Vibrational levels v = 0 to 6 of ²⁰⁵Tl²⁹Si

The ⁴Σ⁻ state of ²⁰⁵Tl²⁹Si, not rotating and with electron spin ignored, is modelled in cm⁻¹ on the whole line by

H = −0.8034 d²/dx² + V, V = 16900y² − 500y³ + 1200y⁴ + 700y⁵ + 2000y⁶, y = 1 − e⁻ˣ < 1.

Here x = 1.1(r − 2.675) for a bond length r in Å, and the reduced mass 25.388 u gives the kinetic coefficient K = 0.8034. V was fitted to CCSD(T)/def2-TZVPP energies from 2.41 to 3.12 Å (rms error 0.2 cm⁻¹ about its unrounded minimum) and made to keep a single well outside that range; the rounded numbers define H.

Enclose the eigenvalues E₀ < … < E₆. Could a single Morse curve have these 7 levels? All claims are about this model, not about experiment.

Bounds, including derived ones and any figure marked "at least", are rounded outwards (lower ones down, upper ones up). Unless stated otherwise, widths and differences come from the printed numbers.

A lower bound on E₆ from a trial function needs one on E₇ first. The Morse curve M = 17000(y − 0.0006)² − 4 lies under V, since V − M ≈ 3.994 + 20.4y − 100y² − 500y³ + 1200y⁴ + 700y⁵ + 2000y⁶ is never negative for y ≤ 1 (Sturm's theorem). Its levels, 233.5929(v + ½) − 0.8034(v + ½)² − 4, are lower bounds by the min–max principle: E₀ ≥ 112.5, E₁ ≥ 344.5, E₂ ≥ 574.9, E₃ ≥ 803.7, E₄ ≥ 1030.8, E₅ ≥ 1256.4, E₆ ≥ 1480.4 and E₇ ≥ 1702.7.

As trial functions take φ_v = exp(−(144.9 − v)x − 145.5e⁻ˣ) L_v^(289.8 − 2v)(291e⁻ˣ), with L a Laguerre polynomial. They are the eigenfunctions of a Morse curve close to 17008(y − 0.000687)², and their mean energies ε and variances σ² are rational. Kato's inequalities, ε − σ²/(β − ε) ≤ E_v ≤ ε + σ²/(ε − α) for E_(v−1) ≤ α < ε < β ≤ E_(v+1), pass each level's best bound so far to its neighbour. Going down, the first step is 1483.50606 − 7.8144/(1702.7 − 1483.50606) for E₆. Going up from E₀ ≤ 116.3640, the first step is 347.90340 + 2.7269/231.5394 for E₁.

v | ε | σ² | lower | upper
0 | 116.36395 | 1.336 | 116.3581 | 116.3640
1 | 347.90340 | 2.7269 | 347.8915 | 347.9152
2 | 577.95423 | 2.8660 | 577.9416 | 577.9667
3 | 806.52836 | 2.6617 | 806.5166 | 806.5401
4 | 1033.63749 | 2.9171 | 1033.6245 | 1033.6504
5 | 1259.29301 | 4.3837 | 1259.2734 | 1259.3125
6 | 1483.50606 | 7.8144 | 1483.4704 | 1483.5410

Lehmann's method uses all functions at once: if (H − λ)(H − 1702.7) is negative on a j-dimensional space, at least j levels lie between λ and 1702.7, and as at most 7 lie below that, E_(7−j) > λ. Take exp(−(138.9 + k)x − 145.5e⁻ˣ) for k = 0, …, N − 1, which span φ₀ to φ₆ at N = 7. With Ritz values from above, the widths for some of the levels, in parts per million of the fundamental (231.5 cm⁻¹), are as follows. The first row is the table above, and the others are taken before rounding. Only the first row's time includes optimizing the exponents.

functions | E₀ | E₁ | E₃ | E₄ | E₅ | E₆ | time
one each | 25 | 100 | 100 | 110 | 170 | 300 | 700 ms
N = 7 | <0.001 | 0.0066 | 3.3 | 12 | 32 | 130 | 9 ms
N = 11 | <0.001 | <0.001 | <0.001 | <0.001 | 0.0075 | 1.6 | 10 ms
N = 15 | <0.001 | <0.001 | <0.001 | <0.001 | <0.001 | <0.001 | 10 ms

For v = 2 and 3, ε is provably below E_v (by up to 0.00077), so the mean alone would have been a false upper bound. The best of these enclosures for ²⁰⁵Tl²⁹Si, rounded outwards, are:

v | E_v | E_v − 2E_(v−1) + E_(v−2)
0 | [116.35883, 116.35884] | –
1 | [347.90221, 347.90222] | –
2 | [577.95492, 577.95493] | [−1.49069, −1.49065]
3 | [806.52913, 806.52914] | [−1.47852, −1.47848]
4 | [1033.63668, 1033.63669] | [−1.46668, −1.46664]
5 | [1259.28898, 1259.28899] | [−1.45527, −1.45523]
6 | [1483.49710, 1483.49711] | [−1.44420, −1.44416]

A Morse spectrum has equal second differences, so these levels are not one. Extrapolating it from the lowest three gives 15E₂ − 24E₁ + 10E₀ for v = 6. That lies in [1483.25882, 1483.25931], and is too low by at least 0.23 cm⁻¹.

Gaps and ratios use the printed bounds unless stated. Intermediate decimals and uncertified values are each rounded from full precision.